Quantum Max Cut on a graph with 8 vertices and 15 edges

On 8 qubits, hᵢⱼ = (1 − SWAPᵢⱼ)/2 projects on a singlet. Bound the top eigenvalue λ of Σ hᵢⱼ over the 15 edges 1–2, 1–4, 1–8, 2–3, 2–7, 3–4, 3–5, 3–7, 4–5, 4–8, 5–6, 5–8, 6–7, 6–8, 7–8.

Bounds are rounded outwards (lower ones down, upper ones up). Percentages come from the printed bounds, and the share of λ that the matching achieves is rounded down.

Any state's score bounds λ from below. A maximum cut, {1,3,6,8} | {2,4,5,7}, misses 1–8, 2–7, 4–5, 6–8, and scores 11/2 as a product state. Singlets on the matching 1–8, 2–7, 3–4, 5–6 leave 1/4 on the other edges, and score 4 + 11/4 = 6.75.

From above, a star of d edges has Σh ≤ (d+1)/2, so the positive parts of 2⟨h⟩ − 1 form a fractional matching. Its dual, yᵢ + yⱼ ≥ 1 with y = 1/2 on every vertex, gives λ ≤ (15 + 4)/2 = 9.5.

Squares of Hermitian operators are nonnegative, and expand by h² = h and {hᵢⱼ, hᵢₖ} = (hᵢⱼ + hᵢₖ − hⱼₖ)/2.
  (4 − 3h₁₂ − 2h₂₃ − h₂₇)² = 16 − 10.5h₁₂ − 8h₂₃ − 4.5h₂₇ − 3h₁₃ − 1.5h₁₇ − h₃₇, weight 7
  (6 − h₂₇ − 2h₃₇ − 3(h₆₇ + h₇₈))² = 36 − 7h₂₇ − 13h₃₇ − 18(h₆₇ + h₇₈) − h₂₃ − 1.5(h₂₆ + h₂₈) − 3(h₃₆ + h₃₈) − 4.5h₆₈, weight 4
  (3 − 2(h₁₄ + h₁₈ + h₄₈))² = 9 − 6(h₁₄ + h₁₈ + h₄₈), weight 12
  (3 − 2(h₂₃ + h₂₇ + h₃₇))² = 9 − 6(h₂₃ + h₂₇ + h₃₇), weight 2
  (3 − 2(h₃₄ + h₃₅ + h₄₅))² = 9 − 6(h₃₄ + h₃₅ + h₄₅), weight 12
  (3 − 2(h₅₆ + h₅₈ + h₆₈))² = 9 − 6(h₅₆ + h₅₈ + h₆₈), weight 12
The weighted sum is ≥ 0, with constant 7×16 + 4×36 + 12×9 + 2×9 + 12×9 + 12×9 = 598. Dropping non-edges, each coefficient of −h should reach 72:
  1–2: 7×10.5 = 73.5
  1–4: 12×6 = 72
  1–8: 12×6 = 72
  2–3: 7×8 + 4×1 + 2×6 = 72
  2–7: 7×4.5 + 4×7 + 2×6 = 71.5, short by 0.5
  3–4: 12×6 = 72
  3–5: 12×6 = 72
  3–7: 7×1 + 4×13 + 2×6 = 71, short by 1
  4–5: 12×6 = 72
  4–8: 12×6 = 72
  5–6: 12×6 = 72
  5–8: 12×6 = 72
  6–7: 4×18 = 72
  6–8: 4×4.5 + 12×6 = 90
  7–8: 4×18 = 72
Since h ≤ 1, λ ≤ (598 + 1.5)/72 < 8.3264.

Diagonalization certifies 7.78196 ≤ λ ≤ 7.78197. Measured from the lower end, the stars are 22% off and these squares 7.0%. At level k of a hierarchy, a semidefinite program finds the best sum of squares of degree-k polynomials in Paulis or swaps:
  Pauli level 1 (28 moments): λ ≤ 10.0161, 29% off
  swap level 1 (238 moments): λ ≤ 7.8388, 0.73% off
  Pauli level 2 (238 moments, 0.1 s): λ ≤ 7.7996, 0.23% off
  swap level 1 plus products of two edges (668 moments, 1 s): λ ≤ 7.78197, <0.001% off

Uncertified ⟨h⟩ at swap level 1 (in brackets, the top eigenstate): 0.82 (0.85) on 1–2, 0.53 (0.51) on 1–4, 0.43 (0.38) on 1–8, 0.50 (0.50) on 2–3, 0.43 (0.39) on 2–7, 0.76 (0.80) on 3–4, 0.41 (0.40) on 3–5, 0.46 (0.44) on 3–7, 0.27 (0.19) on 4–5, 0.45 (0.50) on 4–8, 0.78 (0.82) on 5–6, 0.58 (0.60) on 5–8, 0.65 (0.66) on 6–7, 0.11 (0.05) on 6–8, 0.67 (0.70) on 7–8. The relaxation puts 7.532 on the 21 pairs within {1…5,7,8}, where a total spin ≥ 1/2 allows (7 − 1)(7 + 3)/8 = 7.5. That constraint alone gives 7.8354, closing 6% of the gap.

Total spin 4 scores 0. For each lower total spin S, the top eigenvalue, and its bound from swap level 1 with ⟨hS²⟩ = S(S+1)⟨h⟩ imposed:
  S = 3, irrep [7,1], dimension 8 − 1 = 7: 3.300; bound 3.300
  S = 2, irrep [6,2], dimension 28 − 8 = 20: 5.653; bound 5.723
  S = 1, irrep [5,3], dimension 56 − 28 = 28: 7.082; bound 7.233
  S = 0, irrep [4,4], dimension 70 − 56 = 14: 7.782; bound 7.809
Only S = 0 has a bound reaching λ.

By the printed squares alone, the matching achieves 6.75/8.3264 ≥ 81.0% of λ.